Casimir bounds for a Heisenberg magnet on the complete graph of five sites

Site i has spin sᵢ and spin vector Sᵢ (ħ = 1). Enclose the lowest eigenvalue E₀ of
  H = 2S₁·S₂ + S₁·S₃ + S₁·S₄ + S₁·S₅ + S₂·S₃ + S₂·S₄ + S₂·S₅ + S₃·S₄ + 2S₃·S₅ + 2S₄·S₅, with all spins 3/2

Giving each term its own lowest eigenvalue, E₀ ≥ −195/4. Larger blocks can do better, and the addition of angular momenta solves some of them.

If the spins of two groups of sites add up to p ≥ q, the scalar product of their spin vectors is at least −q(p + 1). Allowing stars (a site with some of its neighbours), write H as the sum of the left sides in
  S₁·S₂ ≥ −(3/2)·(5/2) = −15/4
  (1/2)S₁·(S₂ + S₃ + S₄ + S₅) ≥ −(1/2)·(3/2)·7 = −21/4
  (1/2)S₂·(S₁ + S₃ + S₄ + S₅) ≥ −21/4
  (1/2)S₃·(S₁ + S₂ + S₄ + S₅) ≥ −21/4
  (1/2)S₄·(S₁ + S₂ + S₃ + S₅) ≥ −21/4
  S₅·(S₃ + S₄) ≥ −(3/2)·4 = −6
  (1/2)S₅·(S₁ + S₂ + S₃ + S₄) ≥ −21/4
The shared terms add up: 1 + 1/2 + 1/2 = 2 for S₁·S₂; 1/2 + 1/2 = 1 for S₁·S₃, S₁·S₄, S₁·S₅, S₂·S₃, S₂·S₄, S₂·S₅, S₃·S₄; 1/2 + 1 + 1/2 = 2 for S₃·S₅, S₄·S₅. So E₀ ≥ −36.

Over all pairs of a group with total spin S, Σ Sᵢ·Sⱼ = [S(S+1) − Σ sᵢ(sᵢ+1)]/2. Allowing fully connected groups, write H as the sum of the left sides in
  S₁·S₂ ≥ −15/4
  S₅·(S₃ + S₄) ≥ −6
  S₁·S₂ + S₁·S₃ + S₁·S₄ + S₁·S₅ + S₂·S₃ + S₂·S₄ + S₂·S₅ + S₃·S₄ + S₃·S₅ + S₄·S₅ ≥ (3/4 − 5·(15/4))/2 = −9
Here 1 + 1 = 2 for S₁·S₂, S₃·S₅, S₄·S₅. So E₀ ≥ −75/4 = −18.75. Allowing bipartite blocks (two groups with every bond between them) gains nothing.

For an upper bound, take the state with
  S₃ + S₄ (spin 3) and S₅ coupled to spin 3/2 up, with scalar product −6 and ⟨S₃ᶻ⟩ = ⟨S₄ᶻ⟩ = 6/5, ⟨S₅ᶻ⟩ = −9/10
  the singlet S₁·S₂ = −15/4
In a group of sites at its largest spin p, Sᵢ acts as sᵢ/p times the group's spin, and an inner bond gives sᵢsⱼ. The moments follow from a rule: if spins p and q are coupled to total spin S with Sᶻ = S, the first has the mean z component [S(S+1) + p(p+1) − q(q+1)]/(2S + 2). A bond between separate factors of the state gives ⟨Sᵢᶻ⟩⟨Sⱼᶻ⟩. This gives ⟨H⟩ = 2·(−15/4) + 9/4 + 2·(−3) + 2·(−3) = −69/4 = −17.25.

Hence −18.75 ≤ E₀ ≤ −17.25, a gap of 8.7% of the trial energy's depth below the spectrum's mean (at 0). Numerically (uncertified) E₀ ≈ −17.7500, so the lower bound has 67% of the slack.